Sturmian bounds for H₄³⁺ as a piece of the triangular lattice

Nuclei 1–4, each of charge 1, are fixed in the xy plane at (0,0), (2,0), (3,1) and (5,1), with x in units of 1.25 and y in units of 1.25√3. An electron in ℝ³, at distances r₁, …, r₄ from them, has H = −½Δ − 1/r₁ − 1/r₂ − 1/r₃ − 1/r₄ in atomic units. We enclose its ground energy E.

Bounds are rounded outwards (lower ones down, upper ones up), and the ratios Mv/v up for E's lower bound and down for its upper one. Gaps and percentages of −E come from the printed bounds.

The point group C₂h makes the sites within {1,4} and {2,3} equivalent. The table gives the distances Rᵢⱼ, the potential of the other charges Zⱼ, and ⟨H⟩ (rounded up) in each nucleus's own 1s orbital. Distances, overlaps and matrices are shown rounded, but used unrounded.
site | to 1 | to 2 | to 3 | to 4 | Σ Zⱼ/Rᵢⱼ | 1s energy
1 | 0 | 2.5 | 4.33 | 6.61 | 0.782 | −1.27
2 | 2.5 | 0 | 2.5 | 4.33 | 1.03 | −1.51
Site 2 gives E ≤ −1.51, and merging all 4 units of charge gives E ≥ −8.

In the inner product of −½Δ + k²/2, k/rᵢ = Σₙ Pᵢₙ/n, where Pᵢₙ projects on the n² Sturmians of shell n about site i (hydrogen orbitals, all with exponent k). So H ≥ −k²/2 exactly when K = Σ ZᵢPᵢₙ/n is at most k (Birman–Schwinger). Past shell N, replacing 1/n by 1/(N+1) raises K and gives a lower bound on E, while replacing it by 0 gives an upper bound. As Σₙ Pᵢₙ = 1, either leaves a finite matrix.

For N = 1, K ≤ 2 + ½Σ ZᵢPᵢ₁, and that sum's nonzero eigenvalues are those of Mᵢⱼ = S(Rᵢⱼ)Zⱼ, with the overlap S(R) = (1+kR)e^(−kR). For a positive v, the top one lies between the least and greatest (Mv)ᵢ/vᵢ (Collatz–Wielandt). At k = 2.55, S(2.5) = 0.013 and the rest are under 0.0005. Here are M, with its columns summed over equivalent sites, and a v:
M | 1,4 | 2,3 | v | Mv/v
1 | 1.000 | 0.013 | 1 | 1.013
2 | 0.013 | 1.013 | 1 | 1.026
So K ≤ 2 + 1.026/2 ≤ 2.55, and E ≥ −3.25125.
For the upper bound, K ≥ Σ ZᵢPᵢ₁. At k = 1.27, S(2.5) = 0.174, S(4.33) = 0.027 and S(6.61) = 0.0021. Here are M, with its columns summed over equivalent sites, and a v:
M | 1,4 | 2,3 | v | Mv/v
1 | 1.002 | 0.201 | 1 | 1.404
2 | 0.201 | 1.174 | 2 | 1.275
So K reaches 1.275 ≥ 1.27, and E ≤ −0.80645.

More shells, with k tuned, give these bounds in interval arithmetic. Only functions invariant under C₂h are needed, as the ground state is positive.
N | functions | tail 4/(N+1) | lower | upper | gap/(−E) | time
1 | 2 | 2 | −3.16 | −0.83 | 143% | 10 ms
2 | 8 | 4/3 | −2.11 | −1.08 | 63% | 9 ms
3 | 20 | 1 | −1.79 | −1.32 | 29% | 10 ms
4 | 40 | 4/5 | −1.70 | −1.48 | 13% | 10 ms
6 | 112 | 4/7 | −1.651 | −1.597 | 3.3% | 20 ms
8 | 240 | 4/9 | −1.640 | −1.618 | 1.3% | 60 ms
12 | 728 | 4/13 | −1.6347 | −1.6276 | 0.44% | 0.5 s
16 | 1632 | 4/17 | −1.6333 | −1.6300 | 0.20% | 2.8 s
17 | 1938 | 2/9 | −1.6331 | −1.6303 | 0.17% | 3.9 s
From N = 8 to 17 the gap falls like N^−2.7. The upper bound passes site 2's −1.51 by N = 6. An uncertified Ritz calculation in 208 Gaussians gives −1.6320.

A cut only misprices the weight beyond it. Here, uncertified, are the N = 17 trial state's weights ⟨Pᵢₙ⟩ in percent, the Gaussians' ⟨1/rᵢ⟩ = −∂E/∂Zᵢ, and the same derivative of the N = 2 lower bound.
site | n=1 | 2 | 3 | 4 | 5 | 6 | n>6 | ⟨1/rᵢ⟩ | at N=2
1 | 4.5 | 9.2 | 20.7 | 25.9 | 17.3 | 9.0 | 13.4 | 0.343 | 0.774
2 | 39.5 | 24.2 | 17.7 | 11.3 | 3.0 | 1.4 | 2.9 | 0.732 | 1.10
So ⟨−½Δ⟩ ≈ −1.632 + 2×0.343 + 2×0.732 ≈ 0.52. Cutting only some sites from 12 shells to 2 drops the lower bound from −1.635 to −1.924 for {1,4} (18% of −E) and −1.722 for {2,3} (5.3%).

Multiplying every length by t, at N = 12, with the nuclear repulsion U ≥ 1.813/t:
t | E | gap/(−E) | E + U at least
0.25 | [−3.8934, −3.8914] | 0.051% | 3.35
0.5 | [−2.5919, −2.5886] | 0.13% | 1.03
0.75 | [−1.9863, −1.9813] | 0.25% | 0.431
1 | [−1.6347, −1.6276] | 0.44% | 0.178
1.25 | [−1.4064, −1.3964] | 0.72% | 0.0440
1.5 | [−1.249, −1.234] | 1.2% | −0.0404
2 | [−1.051, −1.024] | 2.6% | −0.145